Sums of squares for a spin-½ chain with XYY, YYX and Z terms

Each site n ∈ ℤ has a spin ½, with Pauli matrices Xₙ, Yₙ, Zₙ, and

H = Σₙ [XₙYₙ₊₁Yₙ₊₂ + YₙYₙ₊₁Xₙ₊₂ − Zₙ].

Bound the ground-state energy per site, e, by writing H as a constant plus squares.

Bounds are rounded outwards (lower ones down, upper ones up), but values after ≈ are rounded to the nearest. Gaps come from the printed numbers.

Term by term, e ≥ −3. Anticommuting terms do better, with a term shared among its translates where that helps: ((1/3)X₁Y₂Y₃ + (1/3)X₂Y₃Y₄ + (1/3)X₃Y₄Y₅ − Z₃)² = 4/3 and ((1/3)Y₁Y₂X₃ + (1/3)Y₂Y₃X₄ + (1/3)Y₃Y₄X₅)² = 1/3, so e ≥ −√(4/3) − √(1/3) ≥ −1.733.

A square A†A has a nonnegative mean, and a Pauli string's lies in [−1, 1]. Write ≃ for equality once summed over translates.
A = 5 − 3Z₃ + 3X₁Y₂Y₃ + 3X₃Y₄Y₅ has A†A = 52 − 30Z₃ + 30X₁Y₂Y₃ + 30X₃Y₄Y₅ ≃ 52 − 30Z₁ + 60X₁Y₂Y₃.
B = 9 − 6Z₃ + 4Y₁Y₂X₃ + 4Y₂Y₃X₄ + 4Y₃Y₄X₅ has B†B = 165 − 108Z₃ + 72Y₁Y₂X₃ + 72Y₂Y₃X₄ + 72Y₃Y₄X₅ ≃ 165 − 108Z₁ + 216Y₁Y₂X₃.
The summand of H is then ≃ (1/60) A†A + (1/216) B†B − 587/360, so e ≥ −587/360 ≈ −1.6306.

A better choice:
C = 9 − 6Z₃ + 4Y₁Y₂X₃ + 4Y₂Y₃X₄ + 4Y₃Y₄X₅ has C†C = 165 − 108Z₃ + 72Y₁Y₂X₃ + 72Y₂Y₃X₄ + 72Y₃Y₄X₅ ≃ 165 − 108Z₁ + 216Y₁Y₂X₃.
D = 9 − 6Z₃ + 4X₁Y₂Y₃ + 4X₂Y₃Y₄ + 4X₃Y₄Y₅ has D†D = 165 − 108Z₃ + 72X₁Y₂Y₃ + 72X₂Y₃Y₄ + 72X₃Y₄Y₅ ≃ 165 − 108Z₁ + 216X₁Y₂Y₃.
The summand of H is then ≃ (1/216) C†C + (1/216) D†D − 55/36, so e ≥ −55/36 ≈ −1.5278.

Matrix-product states of bond dimension χ give e ≤ −1.300 (χ = 2), −1.480 (χ = 4) and −1.4832 (χ = 8 to 32). From its unrounded means, the best has ⟨C†C⟩ = 4.81 and ⟨D†D⟩ = 4.81. With their weights these contribute 0.0223 + 0.0223 = 0.0446, which up to rounding is its excess over −55/36. The best product state found has −1.0000, which puts the correlation energy at about 0.4832. Gaps to −1.4832 below are fractions of that.

A semidefinite program finds the best squares built from all strings, of limited length, in a window of sites, with leftover terms of H bounded by their size:

most factors | most sites spanned | window | strings | e ≥ | gap | time
1 | 1 | 4 | 13 | −3 | 314% | 0.01 s
1 | 1 | 12 | 37 | −3 | 314% | 0.01 s
2 | 2 | 4 | 40 | −1.700 | 45% | 0.02 s
2 | 2 | 10 | 112 | −1.642 | 33% | 0.06 s
2 | 3 | 6 | 100 | −1.555 | 15% | 0.04 s
3 | 3 | 4 | 112 | −1.625 | 29% | 0.03 s
3 | 3 | 6 | 208 | −1.5276 | 9.2% | 0.1 s
2 | 3 | 10 | 184 | −1.532 | 10% | 0.1 s
3 | 3 | 8 | 304 | −1.497 | 2.9% | 0.6 s
3 | 3 | 12 | 496 | −1.4921 | 1.8% | 5 s
3 | 4 | 6 | 397 | −1.5276 | 9.2% | 0.4 s
4 | 4 | 6 | 640 | −1.5276 | 9.2% | 2 s

So −1.4921 ≤ e ≤ −1.4832. The lower bound comes from the row (3, 3, 12), by a separate certificate that is not printed.

uncertified mean | best row's optimum | trial state
XₙYₙ₊₁Yₙ₊₂ | −0.399 | −0.382
YₙYₙ₊₁Xₙ₊₂ | −0.399 | −0.382
Zₙ | 0.693 | 0.719